Four spin-polarized electrons on Haldane's sphere at 2l = 7 with V₁ repulsion

N = 4 spin-polarized electrons share the 8 orbitals of one Landau level on a sphere, a finite shell with l = 7/2. That is one flux quantum above the value 2l = (3/2) N of the conjugate Laughlin ν = 2/3 state. With n_m the number of pairs of angular momentum 2l − m (m odd), and Haldane's pseudopotentials V_m as coefficients,
H = n₁.
Bound the ground-state energy E.

After allowing for any numerical error, bounds are rounded outwards (lower ones down, upper ones up), and the certificate's constant down. Gaps come from the printed numbers.

The 4 numbers n_m ≥ 0 sum to 6. Spread evenly over the pair states they give 2.7857, the mean energy of all 70 states. The occupations 10001110 of the L_z orbitals give E ≤ 1.7273. An unrestricted determinant (50 ms) gives E ≤ 1.6329. The best vector in 8 occupation states (8 ms) gives E ≤ 1.1819. Gaps to the best upper bound are given as shares of the 1.6038 gained below that mean.

Minimizing ⟨H⟩ over mean n_m, under conditions that every state obeys, bounds E from below. The rank-k density multipole has the square G_k = 4 + 2 Σ R_k(m) n_m ≥ 0, where the 6j symbol in R_k(m) = 8(−1)^m{7/2 7/2 7−m; 7/2 7/2 k} makes it a polynomial in x = (7 − m)(8 − m)/31.5 − 1: R₁ = x, R₂ = (63 x² + 2 x − 21)/40.
With G₁ alone, the minimum 0.2727 has n₁ = 3/11 and n₃ = 63/11, where R₁ ≈ 0.333, −0.365 and G₁ = 0. Dually, with rounded multipliers, every V_m ≥ 0.5227 + 1.4318 R₁, and Σ R_k n_m ≥ −2, so E ≥ 6·0.5227 − 2·1.4318 ≥ 0.2726.
With G₁, …, G₅ alone, the minimum 0.5909 has n₁ = 13/22, n₃ = 54/11 and n₅ = 0.5, where R₅ ≈ −0.124, −0.446, 0.524 and G₁ = G₅ = 0. Dually, again with rounded multipliers, every V_m ≥ 0.6729 + 1.1818 R₁ + 0.5417 R₅, so E ≥ 6·0.6729 − 2·1.7235 ≥ 0.5904.
Each row gives the bound, and the multipole that its minimum violates most, both from unrounded n_m.
conditions | E ≥ | gap | worst multipole | time
G_k, k ≤ 1 | 0.2727 | 57% | G₅ = −1.2 | <1 ms
G_k, k ≤ 2 | 0.2727 | 57% | G₅ = −1.2 | <1 ms
G_k, k ≤ 3 | 0.2727 | 57% | G₅ = −1.2 | <1 ms
G_k, k ≤ 4 | 0.2727 | 57% | G₅ = −1.2 | <1 ms
G_k, k ≤ 5 | 0.5909 | 37% | all ≥ 0 | <1 ms

A rounded certificate for the full linear program subtracts
0.591 G₁ + 0.271 G₅
from H, leaving the constant −3.44800 and pair energies ≥ 0.67295. So E ≥ 6·0.67295 − 3.44800 ≥ 0.5897. The best trial state's excess of 0.5922 over that sits, by unrounded values, in G₅ (62%) and G₁ (38%). The unrounded certificate, which isn't printed, proves the stronger 0.5909.

For cubic O, O†O + OO† has no three-body part, so it constrains the n_m too. Its positivity for O = a†a†a† (T1: 6 blocks up to 1×1, 10 ms) gives 1.1182 (gap 4.0%). Adding O = a†a†a (T2: 10 blocks up to 4×4, 30 ms) gives 1.1751 (gap 0.42%). In all, 1.1751 ≤ E ≤ 1.1819, with the lower bound from the run with T2, whose own certificate isn't printed.

The mean n_m at each optimum, and the structure factor from all the unrounded n_m (uncertified):
m | x | spread evenly | linear program | + T1, T2 | best trial
1 | 0.33 | 2.79 | 0.59 | 1.18 | 1.18
3 | −0.37 | 1.93 | 4.91 | 3.83 | 3.82
5 | −0.81 | 1.07 | 0.50 | 0.99 | 1.00
7 | −1.00 | 0.21 | 0 | 0.00 | 0
G_k/4 for k = 1, …, 7, linear program: 0, 0.20, 1.91, 1.09, 0, 0.09, 0.71.
+ T1, T2: 0.09, 0.40, 1.51, 0.85, 0.33, 0.18, 0.63.
Best trial: 0.10, 0.40, 1.51, 0.85, 0.34, 0.18, 0.63.

With the same H and other fluxes:
2l | E ≥ | E ≤
5 | 3.0000 | 3.0001
6 | 1.5714 | 1.5715
7 | 1.1751 | 1.1819
8 | 0.6198 | 0.7168
The cusp E(6) + E(8) − 2E(7) lies between −0.1726 and −0.0619, so it is negative.